Bound states of a waveguide link with two leads

· ← A B · ·
· · C D E F
· · G H I ·
· J K L M ·
← N · · O ·

The lettered columns are 3, 2, 3, 2 and 2 wide, and the rows, from the top, 3, 2, 3, 3 and 2 high. Each arrow continues its row or column to infinity. With hard walls, bound the eigenvalues λₙ of −∇² below the continuum.

Bounds are rounded outwards (lower ones down, upper ones up). Gaps and binding energies come from the printed numbers.

The leads are 2 and 3 wide, so the continuum's edge is π²/9 = 1.096623. Hersch's method gives each shared border its own number p, and adds p∫ψ² over that border to the energy on one side and −p∫ψ² on the other, which changes nothing in total. Each piece then separates into intervals with these Robin coefficients at their ends (∞ at walls), and λ₁ is at least the lowest piece's level. The table gives each interval's two coefficients and its ground state, with rounded constants and coordinates measured within the piece, and adds up the exact levels, each rounded down.

piece | x ends: ground state | y ends: ground state | level ≥
A | (0.9, −0.23): sin(0.296x + 0.32) | (−0.1, ∞): sin(0.451(3−y)) | 0.087 + 0.203 = 0.290
B | (0.23, ∞): sin(0.639(3−x)) | (−0.44, ∞): sinh(0.337(3−y)) | 0.408 − 0.114 = 0.294
C | (∞, −0.28): sin(0.550x) | (−0.09, 0.1): sinh(0.0630(2−y) + 0.74) | 0.302 − 0.004 = 0.298
D | (0.28, 0.55): cos(0.468x − 0.54) | (−0.14, 0.44): sin(0.271(2−y) + 0.55) | 0.219 + 0.073 = 0.292
E | (−0.55, 1.48): sinh(0.469(2−x) + 0.33) | (−0.1, ∞): sin(0.716(2−y)) | −0.220 + 0.512 = 0.292
F | (−1.48, ∞): sinh(1.47(2−x)) | (∞, ∞): sin(πy/2) | −2.167 + 2.467 = 0.300
G | (∞, −0.31): sin(0.514x) | (0.01, 0.09): cos(0.176y − 0.057) | 0.264 + 0.031 = 0.295
H | (0.31, 0.36): cos(0.436x − 0.62) | (0.19, 0.14): cos(0.318y − 0.54) | 0.190 + 0.101 = 0.291
I | (−0.36, ∞): sin(0.446(2−x)) | (0.21, 0.1): cos(0.306y − 0.60) | 0.198 + 0.093 = 0.291
J | (∞, −0.6): sinh(0.560x) | (0.77, ∞): sin(0.783(3−y)) | −0.314 + 0.612 = 0.298
K | (0.6, −0.24): sin(0.170x + 0.28) | (∞, −0.01): sin(0.517y) | 0.028 + 0.267 = 0.295
L | (0.24, 0.32): cos(0.403x − 0.54) | (∞, −0.19): sin(0.363y) | 0.162 + 0.131 = 0.293
M | (−0.32, ∞): sin(0.501(2−x)) | (1.48, −0.21): sin(0.221y + 0.15) | 0.251 + 0.048 = 0.299
N | (1.47, ∞): sin(0.869(3−x)) | (∞, −0.77): sinh(0.672y) | 0.755 − 0.452 = 0.303
O | (∞, ∞): sin(πx/2) | (∞, −1.48): sinh(1.47y) | 2.467 − 2.167 = 0.300

The lead at N, with p = −1.47, has π²/4 − 1.47² ≥ 0.306 and the lead at A, with p = −0.9, has π²/9 − 0.9² ≥ 0.286. So λ₁ ≥ 0.286.

Cutting off a lead 1.5 widths down with a Robin wall of coefficient κ leaves a tail that costs at least its threshold minus κ². So λₙ is at least the smaller of that and the cut region's n-th level, which finite elements bound by Lehmann–Goerisch. The same functions, with tails that decay at the rate κ, give upper bounds. Binding is the edge minus the upper bound.

n | widest lead's κ | lower | upper | binding/edge | gap/binding
1 | 0.8888 | 0.306433 | 0.306435 | 72.1% | 0.00025%
2 | 0.722 | 0.575193 | 0.575197 | 47.5% | 0.00077%
3 | 0.5131 | 0.833187 | 0.833207 | 24.0% | 0.0076%
4 | 0.3875 | 0.946345 | 0.946358 | 13.7% | 0.0087%
5 | 0.07984 | 1.090166 | 1.090234 | 0.58% | 1.1%

Neumann cuts at the arrows' tails (Robin ones in narrower leads) leave level 6 at or above 1.332, so exactly five levels lie below the edge. The maps give the trial probabilities in percent (uncertified), with the sign of ψ, or ± where both signs matter.

n = 1, with under 1% in the leads:
 ·  2  3  ·  ·
 ·  4 15  2 <1
 ·  8 41  7  ·
<1  3 13  2  ·
<1  ·  · <1  ·

n = 2, with 1% in the leads:
  · +11 +17   ·   ·
  ·  +8 +20  +1  <1
  ·  ±2  ±9  −2   ·
 −1  −6 −19  −3   ·
 <1   ·   ·  <1   ·

n = 3, with 2% in the leads:
  ·  +8  +5   ·   ·
  ·  +2  ±5  −5  <1
  ·  +5 ±16 −14   ·
 +8 +19  +9  −1   ·
 +1   ·   ·  <1   ·

n = 4, with 5% in the leads:
  · +13 +10   ·   ·
  ·  ±2  ±3  <1  <1
  · −11 ±15  +4   ·
 −2  −3 +18 +14   ·
 <1   ·   ·  <1   ·

n = 5, with under 1% in the leads:
  ·  <1  +1   ·   ·
  ·  −2  ±5  +5  <1
  ·  −8 ±10  +6   ·
+41 +10  ±1  <1   ·
+11   ·   ·  <1   ·